Where Temple's bound loses for ¹Σ⁺, ³Σ⁺ and ³Π in two electrons on charges 2 and 1/2 at R = 0.8 bohr

Two electrons move in the continuum around fixed point charges: X(1) and X(2) are a distance R apart, where R = 0.8. In atomic units Ĥ = h₁ + h₂ + 1/r₁₂, with h = −∇²/2 − 2/r_X(1) − (1/2)/r_X(2). Energies omit the Coulomb energy among the centres, 1/0.8 = 1.25. The point group is C∞v, of whose rotations about the z axis only multiples of 45° are used to sort the states. In each of the sectors ¹Σ⁺ (totally symmetric), ³Σ⁺ and ³Π (transforming like x), the levels are E₀ ≤ E₁ ≤ …, with each multiplet counted once. How is a trial function's residual spread over kinetic energy, and what does weighting it gain?

Bounds are rounded outwards (lower ones and ρ down, upper ones up), and gaps and percentages come from the printed numbers. Gaps, w and w·m are rounded up, and shares of ‖r‖² down.

Certified lower bounds on the levels of h include −2.5874 (1σ), −0.8348 (2σ), −0.7553 (1π), −0.7071 (3σ), −0.3618 (4σ), −0.3486 (2π) and −0.3396 (3π). Their sums bound the levels of Ĥ, as the repulsion is positive. Bazley's projection, 1/r₁₂ ≥ (Q r₁₂ Q)⁻¹ with Q spanned by the pairs of 43 orbitals, restores part of it:

sector | some low configurations without repulsion | Bazley's E₀ ≥ | Bazley's E₁ ≥
¹Σ⁺ | (1σ)² −5.1748, 1σ 2σ −3.4222, 1σ 3σ −3.2945 | −4.0509 | −2.8918
³Σ⁺ | 1σ 2σ −3.4222, 1σ 3σ −3.2945, 1σ 4σ −2.9492 | −2.9416 | −2.9022
³Π | 1σ 1π −3.3427, 1σ 2π −2.9360, 1σ 3π −2.9270 | −2.8874 | −2.7574

For a normalized ψ of K symmetrized correlated Gaussians, λ = ⟨Ĥ⟩ is an upper bound and r = (Ĥ − λ)ψ is the residual. If λ < ρ ≤ E₁, then (Ĥ − E₀)(Ĥ − ρ) ≥ 0, which gives Temple's E₀ ≥ λ − ‖r‖²/(ρ − λ). Even with half its kinetic energy, h is certified to stay above −4.7. So with T the electrons' kinetic energy and any s > 0, Ĥ + c ≥ (T + s)/2 for c = 9.4 + s/2. Dividing the product by Ĥ + c discounts the residual's short wavelengths, and gives the weighted bound E₀ ≥ λ − μ(ρ + c)/(ρ − λ) for a certified μ ≥ 2⟨r|(T + s)⁻¹|r⟩. Both norms are rounded up far enough to cover the rounding of λ.

Both norms come from m(t) = ⟨r|exp(−tT)|r⟩, in which kinetic energies above about 1/t are damped: ‖r‖² = m(0), and μ must be at least 2∫exp(−st)m(t)dt over t > 0. That integrand is convex, so trapezoids overestimate it, and any μ ≥ Σ w·m will do. The weight w is exp(−st) times the lengths of the intervals beside t, with 2/s for the unbounded one. Each sector's first table has m for several bases, and that sum for the largest, all rounded up. Its second compares some smaller bases' gaps with their error, estimated by the height δ of their λ above the best one.

¹Σ⁺ has ρ = −2.892, s = 2 and c = 10.4:

t | m, K = 8 | m, K = 32 | m, K = 128 | w | w·m
0 | 2.67 | 0.510 | 0.0795 | 1.00×10⁻⁶ | 7.95×10⁻⁸
1×10⁻⁶ | not computed | not computed | 0.00903 | 5.00×10⁻⁶ | 4.52×10⁻⁸
5×10⁻⁶ | not computed | not computed | 0.00238 | 1.90×10⁻⁵ | 4.53×10⁻⁸
2×10⁻⁵ | not computed | not computed | 0.000780 | 9.50×10⁻⁵ | 7.41×10⁻⁸
0.0001 | not computed | 0.0577 | 0.000232 | 0.000480 | 1.12×10⁻⁷
0.0005 | 0.733 | 0.0229 | 7.26×10⁻⁵ | 0.00190 | 1.38×10⁻⁷
0.002 | 0.307 | 0.00777 | 2.70×10⁻⁵ | 0.00947 | 2.56×10⁻⁷
0.01 | 0.107 | 0.00178 | 7.46×10⁻⁶ | 0.0471 | 3.52×10⁻⁷
0.05 | 0.0192 | 0.000319 | 1.21×10⁻⁶ | 0.172 | 2.09×10⁻⁷
0.2 | 0.00348 | 4.85×10⁻⁵ | 1.63×10⁻⁷ | 0.637 | 1.04×10⁻⁷
1 | 0.000340 | 6.06×10⁻⁶ | 1.12×10⁻⁸ | 0.244 | 2.74×10⁻⁹

The sum is at most 1.42×10⁻⁶. With μ = 1.42×10⁻⁶ and λ = −4.00308139 the gap is 1.42×10⁻⁶·7.508/1.11108139 ≤ 0.00000960, against Temple's 0.0795/1.11108139 ≤ 0.0716. So E₀ ∈ [−4.00309099, −4.00308139].

K | λ | δ | ‖r‖² | μ | Temple gap/δ | weighted gap/δ
1 | −3.673 | 0.330 | 8.22 | 0.630 | 32 | 18
2 | −3.910 | 0.0931 | 7.17 | 0.201 | 76 | 16
4 | −3.972 | 0.0311 | 4.71 | 0.0721 | 140 | 16
16 | −4.0018 | 0.00128 | 1.62 | 0.00310 | 1140 | 16
32 | −4.00295 | 0.000131 | 0.510 | 0.000368 | 3504 | 19

³Σ⁺ has ρ = −2.903, s = 2 and c = 10.4:

t | m, K = 16 | m, K = 64 | m, K = 256 | w | w·m
0 | 1.23 | 0.291 | 0.0867 | 1.00×10⁻⁶ | 8.67×10⁻⁸
1×10⁻⁶ | not computed | not computed | 0.0190 | 5.00×10⁻⁶ | 9.50×10⁻⁸
5×10⁻⁶ | not computed | not computed | 0.00352 | 1.90×10⁻⁵ | 6.69×10⁻⁸
2×10⁻⁵ | not computed | 0.0528 | 0.000996 | 9.50×10⁻⁵ | 9.47×10⁻⁸
0.0001 | not computed | 0.0178 | 0.000285 | 0.000480 | 1.37×10⁻⁷
0.0005 | 0.228 | 0.00542 | 8.58×10⁻⁵ | 0.00190 | 1.64×10⁻⁷
0.002 | 0.111 | 0.00198 | 2.98×10⁻⁵ | 0.00947 | 2.83×10⁻⁷
0.01 | 0.0352 | 0.000645 | 8.06×10⁻⁶ | 0.0471 | 3.80×10⁻⁷
0.05 | 0.0102 | 0.000130 | 1.61×10⁻⁶ | 0.172 | 2.77×10⁻⁷
0.2 | 0.00185 | 2.05×10⁻⁵ | 2.96×10⁻⁷ | 0.637 | 1.89×10⁻⁷
1 | 0.000209 | 1.99×10⁻⁶ | 3.10×10⁻⁸ | 0.244 | 7.57×10⁻⁹

The sum is at most 1.79×10⁻⁶. With μ = 1.79×10⁻⁶ and λ = −2.939150 the gap is 1.79×10⁻⁶·7.497/0.036150 ≤ 0.000372, against Temple's 0.0867/0.036150 ≤ 2.40. So E₀ ∈ [−2.939522, −2.939150].

K | λ | δ | ‖r‖² | μ | Temple gap/δ | weighted gap/δ
4 | −2.909 | 0.0302 | 2.42 | 0.0236 | 13355 | 976
8 | −2.922 | 0.0172 | 1.79 | 0.0145 | 5477 | 333
16 | −2.9351 | 0.00405 | 1.23 | 0.00674 | 9461 | 389

³Π has ρ = −2.758, s = 2 and c = 10.4 (its Gaussians also reach ³Φ, which Bazley's bound puts above −2.7574):

t | m, K = 16 | m, K = 64 | m, K = 256 | w | w·m
0 | 1.04 | 0.199 | 0.0728 | 5.00×10⁻⁶ | 3.64×10⁻⁷
5×10⁻⁶ | not computed | not computed | 0.00286 | 2.00×10⁻⁵ | 5.72×10⁻⁸
2×10⁻⁵ | not computed | 0.0207 | 0.000647 | 9.50×10⁻⁵ | 6.15×10⁻⁸
0.0001 | 0.365 | 0.00618 | 0.000197 | 0.000480 | 9.46×10⁻⁸
0.0005 | 0.117 | 0.00176 | 8.23×10⁻⁵ | 0.00190 | 1.57×10⁻⁷
0.002 | 0.0422 | 0.000610 | 3.67×10⁻⁵ | 0.00947 | 3.48×10⁻⁷
0.01 | 0.0115 | 0.000176 | 1.15×10⁻⁵ | 0.0471 | 5.42×10⁻⁷
0.05 | 0.00266 | 3.85×10⁻⁵ | 2.71×10⁻⁶ | 0.172 | 4.67×10⁻⁷
0.2 | 0.000567 | 6.55×10⁻⁶ | 5.49×10⁻⁷ | 0.637 | 3.50×10⁻⁷
1 | 8.01×10⁻⁵ | 5.94×10⁻⁷ | 4.87×10⁻⁸ | 0.244 | 1.19×10⁻⁸

The sum is at most 2.46×10⁻⁶. With μ = 2.46×10⁻⁶ and λ = −2.884905 the gap is 2.46×10⁻⁶·7.642/0.126905 ≤ 0.000149, against Temple's 0.0728/0.126905 ≤ 0.574. So E₀ ∈ [−2.885054, −2.884905].

K | λ | δ | ‖r‖² | μ | Temple gap/δ | weighted gap/δ
2 | −2.792 | 0.0929 | 4.81 | 0.155 | 1523 | 375
4 | −2.856 | 0.0289 | 3.52 | 0.0551 | 1243 | 149
8 | −2.8778 | 0.00711 | 2.13 | 0.0130 | 2501 | 117
16 | −2.8838 | 0.00111 | 1.04 | 0.00229 | 7448 | 125

At most 2.72 m(t) of ‖r‖² can lie at kinetic energies T < 1/t, so the rest lies higher. That share is shown for the largest basis, using a lower bound on its ‖r‖². The table also gives the factors by which the error and the two norms fall as K grows, and the enclosure's width relative to the ionization energy (the ion's ground energy, from a separate trial function, less this level's upper bound: −2.587 + 4.003 = 1.416 for ¹Σ⁺, −2.587 + 2.939 = 0.352 for ³Σ⁺, −2.587 + 2.884 = 0.297 for ³Π).

sector | share of ‖r‖² | K | δ falls by | μ by | ‖r‖² by | width | seconds for the largest basis
¹Σ⁺ | 1 − 2.72·0.00238/0.0794 ≥ 91% at T > 200000 | 4 → 32 | 237 | 196 | 9.2 | 0.00068% | 12
³Σ⁺ | 1 − 2.72·0.00352/0.0864 ≥ 88% at T > 200000 | 4 → 16 | 7.5 | 3.5 | 2.0 | 0.11% | 42
³Π | 1 − 2.72·0.00286/0.0720 ≥ 89% at T > 200000 | 4 → 16 | 26 | 24 | 3.4 | 0.050% | 58